Six spin-polarized electrons on Haldane's sphere at 2l = 20 with V₁ and V₃ repulsion

N = 6 spin-polarized electrons share the 21 orbitals of one Landau level on a sphere, a finite shell with l = 10. That is one flux quantum above the value 2l = (7/2) N − 2 of Jain's ν = 2/7 state. With n_m the number of pairs of angular momentum 2l − m (m odd), and Haldane's pseudopotentials V_m as coefficients,
H = n₁ + n₃.
Bound the ground-state energy E.

Bounds are rounded outwards (lower ones down, upper ones up). Gaps come from the printed numbers.

The 10 numbers n_m ≥ 0 sum to 15. Spread evenly over the pair states they give 5.29, the mean energy of all 54,264 states. The occupations 100000001111000000001 of the L_z orbitals give E ≤ 2.76. An unrestricted determinant (0.1 s) gives E ≤ 2.40. The best vector in 1,636 occupation states (60 ms) gives E ≤ 1.60. Gaps to the best upper bound are given as shares of the 3.69 gained below that mean.

Minimizing ⟨H⟩ over mean n_m, under conditions that every state obeys, bounds E from below. The rank-k density multipole has the square G_k = 6 + 2 Σ R_k(m) n_m ≥ 0, where the 6j symbol in R_k(m) = 21(−1)^m{10 10 20−m; 10 10 k} makes it a polynomial in x = (20 − m)(21 − m)/220 − 1: R₁ = x, R₂ = (660 x² + 3 x − 220)/437.
The G_k with k ≤ 2 leave the bound at the trivial 0. So does the full linear program, which leaves a gap of 43%.

For cubic O, O†O + OO† has no three-body part, so it constrains the n_m too. Its positivity for O = a†a†a† (T1: 25 blocks up to 4×4, 40 ms) leaves the bound as it is. Adding O = a†a†a (T2: 29 blocks up to 10×10, 0.1 s) gives 0.52 (gap 29%). In all, 0.52 ≤ E ≤ 1.60, with the lower bound from the run with T2, whose own certificate isn't printed.

The mean n_m at each optimum, and the structure factor from all the unrounded n_m (uncertified):
m | x | spread evenly | linear program | + T1, T2 | best trial
1 | 0.73 | 2.79 | 0 | 0.52 | 0.39
3 | 0.39 | 2.50 | 0 | 0.00 | 1.21
5 | 0.09 | 2.21 | 10.27 | 7.25 | 5.41
7 | −0.17 | 1.93 | 0 | 2.33 | 2.86
9 | −0.40 | 1.64 | 0.32 | 1.56 | 1.42
11 | −0.59 | 1.36 | 0 | 0.34 | 0.69
13 | −0.75 | 1.07 | 1.43 | 0.00 | 0.51
15 | −0.86 | 0.79 | 1.55 | 1.04 | 0.79
17 | −0.95 | 0.50 | 0.30 | 1.36 | 1.03
19 | −0.99 | 0.21 | 1.13 | 0.61 | 0.70
G_k/6 for k = 1, …, 12, linear program: 0, 0.22, 0, 2.37, 1.67, 0.24, 0, 1.42, 1.74, 1.82, 0.21, 0.
+ T1, T2: 0.01, 0.17, 0.47, 2.30, 0.85, 0.47, 0.53, 1.03, 1.67, 1.26, 0.71, 0.34.
Best trial: 0.02, 0.22, 0.54, 1.97, 0.88, 0.76, 0.70, 1.10, 1.20, 1.05, 0.75, 0.54.

With the same H and other fluxes:
2l | E ≥ | E ≤
18 | 1.29 | 2.23
19 | 0.89 | 1.94
20 | 0.52 | 1.60
21 | 0.23 | 1.10
The cusp E(19) + E(21) − 2E(20) lies between −2.08 and 2.00, which leaves its sign open.